Free energy of a lattice gas with plaquette interactions

Each site of the infinite square lattice is empty (0) or occupied (1). Every 2×2 block has Boltzmann weight 2 with no particle, one particle or three particles; 1 with just an adjacent pair or just a diagonal pair; and is otherwise forbidden. Bound κ = lim Z^(1/N), where Z sums these weights on a rectangle of N sites with free boundaries. The free energy per site is −kT ln κ.

Bounds are rounded outwards (lower ones down, upper ones up). Gaps and percentages come from the printed numbers.

Let λₙ and μₙ be the growth factors of Z per row on an open strip and on a cylinder, with rows of n sites. Building Z column by column instead uses a matrix S that is symmetric, because the weights are mirror symmetric. Rayleigh's principle for S, with half of a strip as trial vector, gives κ^(n−m) ≥ λₙ/λₘ for odd m < n, and tr Sⁿ gives κⁿ ≤ μₙ for even n (Calkin–Wilf).

Each growth factor is the top eigenvalue of a transfer matrix T. Rows equivalent under spatial symmetry form one class, as do those joined by a slash, which continue alike. Entry (i, j) sums the weights of all rows of class j that can follow one of class i. Rows that are forbidden, or that nothing can follow, are left out.

Strip of 1, on 0, 1: T = [1 1; 1 1], so λ₁ = 2.
Strip of 2, on 00, 01, 11: T = [2 4 1; 2 2 2; 1 4 0] has the characteristic factor x³ − 4x² − 13x + 2, so λ₂ ≈ 6.0830.
Cylinder of 2, joined both ways round, on 00, 01, 11: T = [4 8 1; 4 2 4; 1 8 0] has the characteristic factor x³ − 6x² − 57x + 66, so μ₂ ≈ 10.736.
Strip of 3, on 000, 001, 010/101, 011, 111: T = [4 8 8 4 1; 4 6 4 5 2; 4 4 2 4 4; 2 5 4 4 0; 1 4 8 0 0] maps (52, 43, 36, 31, 27) to (991, 819, 684, 587, 512), so 587/31 ≤ λ₃ ≤ 991/52. Numerically, λ₃ ≈ 19.015.
Cylinder of 3, on 000, 001, 011, 111: T = [8 24 12 1; 8 10 9 4; 4 9 8 0; 1 12 0 0] maps (33, 22, 15, 10) to (982, 659, 450, 297), so 297/10 ≤ μ₃ ≤ 450/15. Numerically, μ₃ ≈ 29.892.
Strip of 4, on 0000, 0001, 0010, 0011, 0101, 0110, 0111, 1001, 1011, 1111: T = [8 16 16 8 16 4 4 8 8 1; 8 12 12 12 8 2 5 4 10 2; 8 12 6 6 4 4 10 4 5 4; 4 12 6 1 8 8 4 8 2 0; 8 8 4 8 2 2 8 2 4 8; 4 4 8 16 4 0 0 1 8 0; 2 5 10 4 8 0 0 2 8 0; 8 8 8 16 4 1 4 2 8 4; 4 10 5 2 4 4 8 4 4 0; 1 4 8 0 16 0 0 4 0 0] maps (47, 39, 32, 28, 27, 23, 20, 32, 23, 17) to (2797, 2318, 1915, 1658, 1592, 1372, 1185, 1919, 1374, 1019), so 1592/27 ≤ λ₄ ≤ 1919/32. Numerically, λ₄ ≈ 59.504.
Cylinder of 4, on 0000, 0001, 0011, 0101, 0111, 1111: T = [16 64 32 32 16 1; 16 36 24 8 25 4; 8 24 33 8 8 0; 16 16 16 2 16 16; 4 25 8 8 16 0; 1 16 0 32 0 0] maps (25, 17, 12, 12, 9, 7) to (2407, 1649, 1172, 1144, 861, 681), so 1144/12 ≤ μ₄ ≤ 1172/12. Numerically, μ₄ ≈ 96.687.

Each eigenvalue lies between a Rayleigh quotient and the largest ratio (Tv)ᵢ/vᵢ of a positive vector (Collatz–Wielandt), and what follows uses those enclosures unrounded, or the exact values. The table skips some odd n, takes the best m, and gives the least gap so far in ln κ over the estimated entropy, Δ ≈ 0.585 per site.
n | m | κ ≥ | κ ≤ | gap/Δ | time
2 | 1 | 3.0415 | 3.2767 | 13% | <0.01 s
3 | 1 | 3.0834 | – | 10% | <0.01 s
4 | 3 | 3.1292 | 3.1358 | 0.36% | <0.01 s
5 | 3 | 3.1294 | – | 0.35% | <0.01 s
6 | 5 | 3.12956 | 3.12994 | 0.021% | <0.01 s
8 | 7 | 3.129578 | 3.129603 | 0.0014% | <0.01 s
10 | 9 | 3.1295790 | 3.1295809 | 0.00010% | 0.01 s
12 | 11 | 3.12957915 | 3.12957929 | 7.6×10⁻⁶% | 0.03 s
14 | 13 | 3.1295791616 | 3.1295791713 | 5.3×10⁻⁷% | 0.1 s

Parity matters here: λ₅/λ₄ = 3.129602 exceeds κ and μ₃^(1/3) = 3.103 is below κ. In ln κ, the row n = 4 lies 0.021% of Δ below the best lower bound and 0.34% above the best upper one, whereas the naive λ₄^(1/4) = 2.777 lies 20% below the lower.

Altogether 1.1408985423 ≤ ln κ ≤ 1.1408985455. Averaging each interaction independently, like Pauling, gives κ ≈ 2 × 3/2 = 3.0000, whose logarithm lies 7.2% of Δ below the lower bound.